A particle in a wavy disc with the harmonic 3

A hard wall follows (1.25ρ cos t, ρ sin t), with ρ = 1 + 0.1 cos 3t. Bound the lowest eigenvalue λ of the continuum −∇² inside.

Bounds, including those on the sums u and v, are rounded outwards (lower ones down, upper ones up). Percentages come from the printed bounds.

The area is 1.25625π, so Faber–Krahn gives λ ≥ 4.603. In polar coordinates, these two sums solve −∇²ψ = k²ψ exactly, for k = 2.17 and 2.24:

u = J₀(2.17r) − 0.08 J₁(2.17r) cos θ + 0.32 J₂(2.17r) cos 2θ + 0.58 J₃(2.17r) cos 3θ
v = J₀(2.24r) − 0.09 J₁(2.24r) cos θ + 0.28 J₂(2.24r) cos 2θ + 0.53 J₃(2.24r) cos 3θ

Along the part of the wall that symmetry doesn't repeat, with each term rounded to three decimals and left out if that gives zero:

t | r, θ | u on the wall | v on the wall
0° | 1.375, 0.0° | −0.254 − 0.028 + 0.155 + 0.178 = 0.051 | −0.286 − 0.028 + 0.136 + 0.171 = −0.007
15° | 1.322, 12.1° | −0.213 − 0.030 + 0.141 + 0.133 = 0.031 | −0.247 − 0.031 + 0.124 + 0.129 = −0.025
30° | 1.192, 24.8° | −0.091 − 0.034 + 0.095 + 0.036 = 0.006 | −0.130 − 0.037 + 0.085 + 0.035 = −0.047
45° | 1.052, 38.7° | 0.065 − 0.034 + 0.029 − 0.045 = 0.015 | 0.025 − 0.037 + 0.026 − 0.044 = −0.030
60° | 0.961, 54.2° | 0.175 − 0.027 − 0.037 − 0.079 = 0.032 | 0.137 − 0.030 − 0.034 − 0.078 = −0.005
75° | 0.947, 71.5° | 0.193 − 0.015 − 0.093 − 0.066 = 0.019 | 0.155 − 0.016 − 0.085 − 0.065 = −0.011
90° | 1.000, 90.0° | 0.127 − 0.125 = 0.002 | 0.088 − 0.113 = −0.025
105° | 1.091, 108.5° | 0.020 + 0.013 − 0.109 + 0.092 = 0.016 | −0.020 + 0.015 − 0.098 + 0.090 = −0.013
120° | 1.175, 125.8° | −0.073 + 0.023 − 0.046 + 0.125 = 0.029 | −0.112 + 0.024 − 0.041 + 0.122 = −0.007
135° | 1.212, 141.3° | −0.111 + 0.029 + 0.032 + 0.061 = 0.011 | −0.149 + 0.031 + 0.029 + 0.060 = −0.029
150° | 1.192, 155.2° | −0.091 + 0.034 + 0.095 − 0.036 = 0.002 | −0.130 + 0.037 + 0.085 − 0.035 = −0.043
165° | 1.148, 167.9° | −0.043 + 0.039 + 0.130 − 0.100 = 0.026 | −0.083 + 0.042 + 0.116 − 0.098 = −0.023
180° | 1.125, 180.0° | −0.019 + 0.041 + 0.140 − 0.119 = 0.043 | −0.058 + 0.044 + 0.126 − 0.117 = −0.005

A fine grid with a bound on the second derivative proves u ≥ 0.0011 and v ≤ −0.0033 on the whole wall. As v(0) = 1, a nodal domain of v lies inside, so λ ≤ 2.24² = 5.0176. If u were negative somewhere inside, that nodal domain would have the level 2.17², and so by Faber–Krahn an area of at least 1.228π. For r ≤ 0.2, |Jₘ(x)| ≤ (x/2)ᵐ/m! gives u ≥ J₀(0.434) − 0.026 > 0. The remaining area 1.21625π is too small. So u is positive, and by Barta λ ≥ 2.17² = 4.7089. Linear programs for the coefficients, which must leave a margin for the gaps in the grid, give:

highest order | lower | upper | gap/upper | time
0 | 3.05 | 6.51 | 53% | 0.2 s
1 | 3.48 | 5.90 | 41% | 0.4 s
2 | 3.97 | 5.76 | 31% | 0.4 s
4 | 4.72 | 4.99 | 5.4% | 0.6 s
7 | 4.822 | 4.886 | 1.3% | 0.9 s
11 | 4.844 | 4.864 | 0.41% | 1.2 s
17 | 4.8524 | 4.8551 | 0.056% | 1.8 s

The best lower bound, 4.8524, beats Faber–Krahn by 5.4%.